Proving the ground-state spin of a seven-site cluster with 11 bonds as a hopping varies

The seven sites have one orbital each, and the 11 bonds are 1–2–…–7, 1–5, 1–7, 2–6, 3–6 and 4–7. The Hamiltonian is H = −t Σ hᵢⱼ + U Σ nᵢ↑nᵢ↓, where hᵢⱼ = Σσ (c†ᵢσ cⱼσ + h.c.) hops along a bond. Here t = 1 and U = 6, so energies are in units of t.

Let H(λ) be this Hamiltonian with the hopping on 1–5, 1–7, 4–5 and 4–7 multiplied by λ. E(S) is the finite model's lowest energy with eight electrons and total spin S. Which spin is lowest at each point of 0.2 ≤ λ ≤ 0.8?

Lower bounds are rounded down, intervals where the spin is proved are rounded inwards, and those that contain a crossing outwards. Percentages come from the printed intervals.

Values on a grid prove nothing in between, but each E is a minimum of functions linear in λ, and so is concave. It therefore lies above the chord through any two lower bounds, between their points, and below the straight line ⟨H(λ)⟩ of any one trial state, whose slope is that state's hopping energy on the scaled bonds per unit λ. The lower bounds below come from verified Cholesky factorizations (the numbers of multiplets are 490 for S = 0 and 588 for S = 1; 0.6 s in all), and the lines from the lowest state at each point, rounded upwards.

λ | E(0) ≥ | line above E(0) | E(1) ≥ | line above E(1) | other spins ≥
0.2 | 2.0227 | 2.1395 − 0.5837λ | 1.8882 | 1.9069 − 0.0927λ | 2.6024
0.4 | 1.8447 | 2.3185 − 1.1841λ | 1.8397 | 2.0111 − 0.4283λ | 2.5660
0.407 | 1.8363 | 2.3264 − 1.2038λ | 1.8366 | 2.0178 − 0.445λ | 2.5640
0.5 | 1.7125 | 2.4403 − 1.4552λ | 1.7830 | 2.1481 − 0.73λ | 2.5328
0.8 | 1.1686 | 2.8796 − 2.1386λ | 1.3372 | 3.1043 − 2.2087λ | 2.2562

The lines above E(0) from λ = 0.5 and 0.8 meet at λ ≈ 0.6428, at a height of 1.5049. The nearest rival chord, under E(1), is at 1.5708 there and clears both ends too, so S = 0 on that whole interval. Between λ = 0.5 and 0.407, the chord under E(1) minus the line 2.4403 − 1.4552λ above E(0) goes from 0.0703 to −0.0114336, which gives S = 0 from 0.5 down to 0.421. The points were chosen one at a time, each near the middle of a long stretch that was still open. Using every interval's chords and the lines from its two ends, they decide this much:

point added | proved | share of the range left open
0.2 and 0.8 | S = 1 on (0.2, 0.3); S = 0 on (0.662, 0.8) | 60%
0.5 | S = 1 on (0.2, 0.342); S = 0 on (0.437, 0.8) | 16%
0.4 | S = 1 on (0.2, 0.4055); S = 0 on (0.4084, 0.8) | 0.48%
0.407 | S = 1 on (0.2, 0.40649); S = 0 on (0.40681, 0.8) | 0.053%

The triplet and the singlet cross somewhere in 0.40649 ≤ λ ≤ 0.40681. At λ = 0.407 their lines' slopes are −0.445 and −1.2038, so raising λ favours the singlet.